A lower bound from overlapping impurity models for a 10-site piece of the triangular lattice in the Hubbard model

The sites, with one orbital each, lie on a triangular grid:

   1       2
 3   4   5   6
       7   8   9
            10

The 16 nearest-neighbour bonds are 3–4–5–6, 7–8–9–10, 1–3, 1–4, 2–5, 2–6, 4–7, 5–7, 5–8, 6–8, 6–9 and 8–10. The Hamiltonian is H = −t Σ hᵢⱼ + U Σ nᵢ↑nᵢ↓, where hᵢⱼ = Σσ (c†ᵢσ cⱼσ + h.c.) hops along a bond. Here t = 1 and U = 6, so energies are in units of t.

We bound E₀, the lowest energy of this finite lattice model with eight electrons, by writing H as small impurity models plus free electrons.

Bounds are rounded outwards (lower ones down, upper ones up). Gaps and their percentages come from the printed numbers.

The one-electron levels are −3.655, −2.202, −1.236, −0.707, 0.567, 1 (twice), 1.317, 1.812 and 2.104, so eight free electrons close a shell below a gap of 1.274. The best determinant found, which breaks spin symmetry with |n↑ − n↓| up to 0.86, gives −7.739 and a Lanczos vector of spin 0 over 44,100 determinants gives E₀ ≤ −9.804. The difference, 2.065, serves as the correlation energy.

Let P be the spin-summed density matrix of free electrons at a temperature τ. For τ = 0.7, the best of seven tried for single sites, the chemical potential is −0.32 and the occupations, each rounded from its full value, are 1.98, 1.87, 1.58, 1.27, 0.44, 0.26 (×2), 0.18, 0.09 and 0.06. In P, site i is tied to just one other orbital, its bath fᵢ ∝ Σ Pᵢⱼcⱼ over j ≠ i. Since 6n↑n↓ = 3(n − 1)² + 3(n − 1), we take from H, for each site, the two-orbital piece 3(nᵢ − 1)² − vΣσ(c†ᵢσfᵢσ + h.c.) + a(nᵢ − 1) + b(Σσ f†ᵢσfᵢσ − 1), with fᵢ normalized. What remains has no interaction, and the lowest energies of all the parts add up to a lower bound, although the fᵢ overlap. A piece's lowest energy is taken over all electron numbers. Below, fᵢ is row i of 100P, rounded and without its smallest entries, for the first of the equivalent sites; v, a and b are tuned; and the slack is the piece's mean in the symmetry-averaged trial state less its bound.

sites | fᵢ ∝ | v | a | b | energy ≥ | slack
1, 3 | 54c₃ + 45c₄ − 6c₈ − 4c₇ − 3c₂ − 3c₅ | 0.61 | 2.11 | 0.19 | −0.5828 | 0.127
2 | 46c₆ + 41c₅ − 12c₁₀ − 9c₇ − 5c₉ − 4c₈ − 3c₁ − 3c₃ | 0.5 | 2.1 | 0.22 | −0.4192 | 0.137
4 | 45c₁ + 45c₃ + 40c₇ + 34c₅ − 9c₉ − 7c₆ − 5c₁₀ | 1.09 | 1.83 | −0.19 | −1.3788 | 0.216
5 | 42c₇ + 41c₂ + 36c₆ + 34c₄ + 29c₈ − 9c₁₀ − 7c₉ − 3c₁ − 3c₃ | 0.91 | 2.13 | 0.18 | −1.0604 | 0.187
6 | 46c₂ + 36c₅ + 36c₉ + 31c₈ − 8c₇ − 7c₄ | 0.64 | 2.21 | 0.18 | −0.6500 | 0.222
7 | 42c₅ + 40c₄ + 35c₈ − 9c₂ − 9c₉ − 8c₆ − 4c₁ − 4c₃ | 0.59 | 2.18 | 0.29 | −0.5480 | 0.158
8 | 42c₉ + 41c₁₀ + 35c₇ + 31c₆ + 29c₅ − 6c₁ − 6c₃ − 4c₂ | 0.8 | 2.15 | 0.07 | −0.9123 | 0.193
9 | 48c₁₀ + 42c₈ + 36c₆ − 9c₄ − 9c₇ − 7c₅ − 5c₂ | 0.65 | 2.13 | 0.23 | −0.6386 | 0.148
10 | 48c₉ + 41c₈ − 12c₂ − 9c₅ − 5c₄ | 0.51 | 1.92 | 0.02 | −0.4362 | 0.131

The 10 pieces add up to at least −7.2091. H's one-body matrix less theirs has eigenvalues e = −3.881, −2.282, −2.160, −2.159, −2.158, −2.155, −2.151, −2.069, −1.756 and −1.479, and the remainder is Σ e(n − 1) over those orbitals, plus (U/2)(8 − 10) = −6. With 8 electrons Σ e(n − 1) is at least 1.286, so E₀ ≥ −6 + 1.286 − 7.2091 = −11.9231. The 10 pieces' slacks add up to 1.646, which is 78% of the 2.1191 between this and the upper bound. The pieces take so much hopping that the gap at the Fermi level shrinks from 1.274 to almost nothing in the remainder.

With P unrounded, τ sets how far the baths reach. A piece can also be a bond with its baths (orthogonalized to it and each other), any one-body terms and tuned shares of U. Each bound is found and verified in about 0.2 s for sites and 1.5 s for bonds, and gaps are shares of the correlation energy.

τ | neighbours' share of Σ Pᵢⱼ², i ≠ j | E₀ ≥ from 10 sites | gap | E₀ ≥ from 16 bonds | gap
0.1 | 87% | −12.181 | 115% | −10.882 | 52%
0.2 | 88% | −12.126 | 112% | −10.859 | 51%
0.3 | 90% | −12.023 | 107% | −10.838 | 50%
0.5 | 94% | −11.876 | 100% | −10.801 | 48%
0.7 | 97% | −11.852 | 99% | −10.748 | 46%
1 | 99% | −11.939 | 103% | −10.682 | 43%
2 | 99.9% | −12.131 | 113% | −10.663 | 42%

Without baths, the bounds and gaps are −15.600 (281%) for sites, −13.604 (184%) for bonds, −12.102 (111%) for triples and −11.071 (61%) for connected sets of four. At best, −10.663 ≤ E₀ ≤ −9.804. At other U, the best of those temperatures give:

U | best determinant | E₀ ≤ | τ | E₀ ≥ from sites | gap | τ | E₀ ≥ from bonds | gap
0.5 | −14.7906 | −14.8224 | 0.1 | −14.8566 | 108% | 0.1 | −14.8356 | 42%
1 | −13.983 | −14.109 | 0.1 | −14.245 | 108% | 0.1 | −14.161 | 41%
2 | −12.371 | −12.865 | 0.2 | −13.360 | 100% | 0.1 | −13.063 | 40%
4 | −9.464 | −11.016 | 0.5 | −12.387 | 88% | 1 | −11.602 | 38%
8 | −6.686 | −8.995 | 0.7 | −11.513 | 109% | 2 | −10.041 | 45%